Sharing out the kinetic energy in H₈⁷⁺ as a piece of the face-centred cubic lattice

Nuclei 1–8, each of charge 1, are fixed at (0,1,1), (1,0,1), (2,0,0), (2,0,2), (2,1,1), (2,2,0), (2,2,2) and (3,2,1), in units of 1.2/√2. An electron in ℝ³, at distances r₁, …, r₈ from them, has H = −½Δ − 1/r₁ − … − 1/r₈ in atomic units. How well do fragments of fewer than 8 nuclei bound its ground energy E from below?

Bounds are rounded outwards (lower ones down, upper ones up). Gaps, and the percentages of them closed, come from the printed bounds.

The point group Cs makes the sites within {3,4} and {6,7} equivalent. The distances are
site | to 1 | to 2 | to 3 | to 4 | to 5 | to 6 | to 7 | to 8
1 | 0 | 1.2 | 2.08 | 2.08 | 1.70 | 2.08 | 2.08 | 2.68
2 | 1.2 | 0 | 1.2 | 1.2 | 1.2 | 2.08 | 2.08 | 2.4
3 | 2.08 | 1.2 | 0 | 1.70 | 1.2 | 1.70 | 2.4 | 2.08
5 | 1.70 | 1.2 | 1.2 | 1.2 | 0 | 1.2 | 1.2 | 1.2
6 | 2.08 | 2.08 | 1.70 | 2.4 | 1.2 | 0 | 1.70 | 1.2
8 | 2.68 | 2.4 | 2.08 | 2.08 | 1.2 | 1.2 | 1.2 | 0

If H is an average of Hamiltonians with charges on fewer sites, E is at least the average of their ground energies, since H's ground state is a trial state for each of these fragments. If each fragment's weight is shared among its images under Cs, it's enough to match the total charges 1 on {1}, 1 on {2}, 2 on {3,4}, 1 on {5}, 2 on {6,7} and 1 on {8}. Single atoms do best with charge 8 each and the weights 1/8, 1/8, 1/4, 1/8, 1/4 and 1/8, which gives E ≥ −32. For more sites, a search with linear programs picks weights, and charges in steps of 0.5. Beyond pairs it skips some sets of sites, favouring the most spread out. Pairs are certified in spheroidal coordinates, larger fragments by Birman–Schwinger.

With nearest-neighbour pairs:
−½Δ − 5/r₁ − 3/r₂ (sites 1.2 apart) ≥ −15.03, weight 1/5
−½Δ − 3/r₂ − 5/r₃ (sites 1.2 apart) ≥ −15.03, weight 2/15
−½Δ − 5/r₃ − 3/r₅ (sites 1.2 apart) ≥ −15.03, weight 4/15
−½Δ − 3/r₅ − 5/r₆ (sites 1.2 apart) ≥ −15.03, weight 1/15
−½Δ − 5/r₆ − 3/r₈ (sites 1.2 apart) ≥ −15.03, weight 1/3
The charges add up: (1/5)(5) = 1 on {1}; (1/5)(3) + (2/15)(3) = 1 on {2}; (2/15)(5) + (4/15)(5) = 2 on {3,4}; (4/15)(3) + (1/15)(3) = 1 on {5}; (1/15)(5) + (1/3)(5) = 2 on {6,7}; (1/3)(3) = 1 on {8}. So E ≥ −(1/5)(15.03) − (2/15)(15.03) − (4/15)(15.03) − (1/15)(15.03) − (1/3)(15.03) ≥ −15.03.

With all pairs:
−½Δ − 4/r₁ − 4/r₅ (sites 1.70 apart) ≥ −10.47, weight 1/4
−½Δ − 4/r₂ − 4/r₈ (sites 2.4 apart) ≥ −9.68, weight 1/4
−½Δ − 4/r₃ − 4/r₇ (sites 2.4 apart) ≥ −9.68, weight 1/2
The charges add up: (1/4)(4) = 1 on {1}; (1/4)(4) = 1 on {2}; (1/2)(4) = 2 on {3,4}; (1/4)(4) = 1 on {5}; (1/2)(4) = 2 on {6,7}; (1/4)(4) = 1 on {8}. So E ≥ −(1/4)(10.47) − (1/4)(9.68) − (1/2)(9.68) ≥ −9.88.

With triples:
−½Δ − 3/r₁ − 3/r₃ − 3/r₅ (sites 2.08, 1.70, 1.2 apart) ≥ −9.23, weight 2/9
−½Δ − 2.5/r₁ − 2.5/r₅ − 2.5/r₈ (sites 1.70, 2.68, 1.2 apart) ≥ −6.97, weight 2/15
−½Δ − 2.5/r₂ − 2.5/r₆ − 2.5/r₇ (sites 2.08, 2.08, 1.70 apart) ≥ −6.16, weight 4/15
−½Δ − 3/r₂ − 3/r₆ − 3/r₇ ≥ −8.01, weight 1/9
−½Δ − 2.5/r₃ − 2.5/r₄ − 2.5/r₈ (sites 1.70, 2.08, 2.08 apart) ≥ −6.16, weight 4/15
The charges add up: (2/9)(3) + (2/15)(2.5) = 1 on {1}; (4/15)(2.5) + (1/9)(3) = 1 on {2}; (2/9)(3) + (4/15)(5) = 2 on {3,4}; (2/9)(3) + (2/15)(2.5) = 1 on {5}; (4/15)(5) + (1/9)(6) = 2 on {6,7}; (2/15)(2.5) + (4/15)(2.5) = 1 on {8}. So E ≥ −(2/9)(9.23) − (2/15)(6.97) − (4/15)(6.16) − (1/9)(8.01) − (4/15)(6.16) ≥ −7.16.

With quadruples:
−½Δ − 0.5/r₁ − 2/r₂ − 2/r₃ − 2.5/r₈ (sites 1.2, 2.08, 2.68, 1.2, 2.4, 2.08 apart) ≥ −5.59, weight 1/28
−½Δ − 1.5/r₁ − 2/r₃ − 2/r₄ − 2/r₅ (sites 2.08, 2.08, 1.70, 1.70, 1.2, 1.2 apart) ≥ −6.60, weight 1/28
−½Δ − 2/r₁ − 2/r₃ − 2/r₄ − 2/r₅ ≥ −6.90, weight 1/112
−½Δ − 2/r₁ − 2/r₃ − 2/r₅ − 2/r₈ (sites 2.08, 1.70, 2.68, 1.2, 2.08, 1.2 apart) ≥ −6.68, weight 51/112
−½Δ − 2/r₂ − 1.5/r₃ − 2/r₆ − 2/r₇ (sites 1.2, 2.08, 2.08, 1.70, 2.4, 1.70 apart) ≥ −5.62, weight 5/28
−½Δ − 2/r₂ − 2/r₃ − 2/r₆ − 2.5/r₇ ≥ −6.55, weight 2/7
The charges add up: (1/28)(0.5) + (1/28)(1.5) + (1/112)(2) + (51/112)(2) = 1 on {1}; (1/28)(2) + (5/28)(2) + (2/7)(2) = 1 on {2}; (1/28)(2) + (1/28)(4) + (1/112)(4) + (51/112)(2) + (5/28)(1.5) + (2/7)(2) = 2 on {3,4}; (1/28)(2) + (1/112)(2) + (51/112)(2) = 1 on {5}; (5/28)(4) + (2/7)(4.5) = 2 on {6,7}; (1/28)(2.5) + (51/112)(2) = 1 on {8}. So E ≥ −(1/28)(5.59) − (1/28)(6.60) − (1/112)(6.90) − (51/112)(6.68) − (5/28)(5.62) − (2/7)(6.55) ≥ −6.42.

All 8 nuclei together, with 9 Sturmian shells each, give −5.7987 ≤ E ≤ −5.7894 in 2.4 s. Gaps are measured from −5.7894.
fragments | site sets tried | lower | gap/(−E) | previous gap closed | added time
atoms | 6 | −32 | 453% | – | –
nearest-neighbour pairs | 7 | −15.03 | 160% | 65% | 0.4 s
all pairs | 18 | −9.88 | 71% | 56% | 0.3 s
triples | 14 | −7.16 | 24% | 66% | 25 s
quadruples | 12 | −6.42 | 11% | 54% | 38 s

By weight, the chosen pairs are 2.23 apart, against 1.72 over all 28 pairs. Searching again without one pair and its equivalents takes −9.88 to −10.22 for {3,7}, −10.17 for {1,5} and −10.02 for {2,8}. The pair bound lets each fragment choose its own state, with these uncertified moments:
state | ⟨−½Δ⟩ | ⟨1/r⟩ at 1 | ⟨1/r⟩ at 2 | ⟨1/r⟩ at 3,4 | ⟨1/r⟩ at 5 | ⟨1/r⟩ at 6,7 | ⟨1/r⟩ at 8
{1,5}, charges 4, 4 | 7.55 | 2.25 | – | – | 2.25 | – | –
{2,8}, charges 4, 4 | 7.93 | – | 2.20 | – | – | – | 2.20
{3,7}, charges 4, 4 | 7.93 | – | – | 2.20 | – | 2.20 | –
all 8 | 1.2 | 0.631 | 0.929 | 0.830 | 1.45 | 0.796 | 0.775
On average they pay 7.84 of kinetic energy for 17.7 of attraction, where the real state pays 1.2 for 7.0.

The nuclei repel by at least 17.58, so the −15.03 from nearest-neighbour pairs, unlike the atoms' bound, puts this geometry above −0.5, the energy of hydrogen and 7 distant bare nuclei.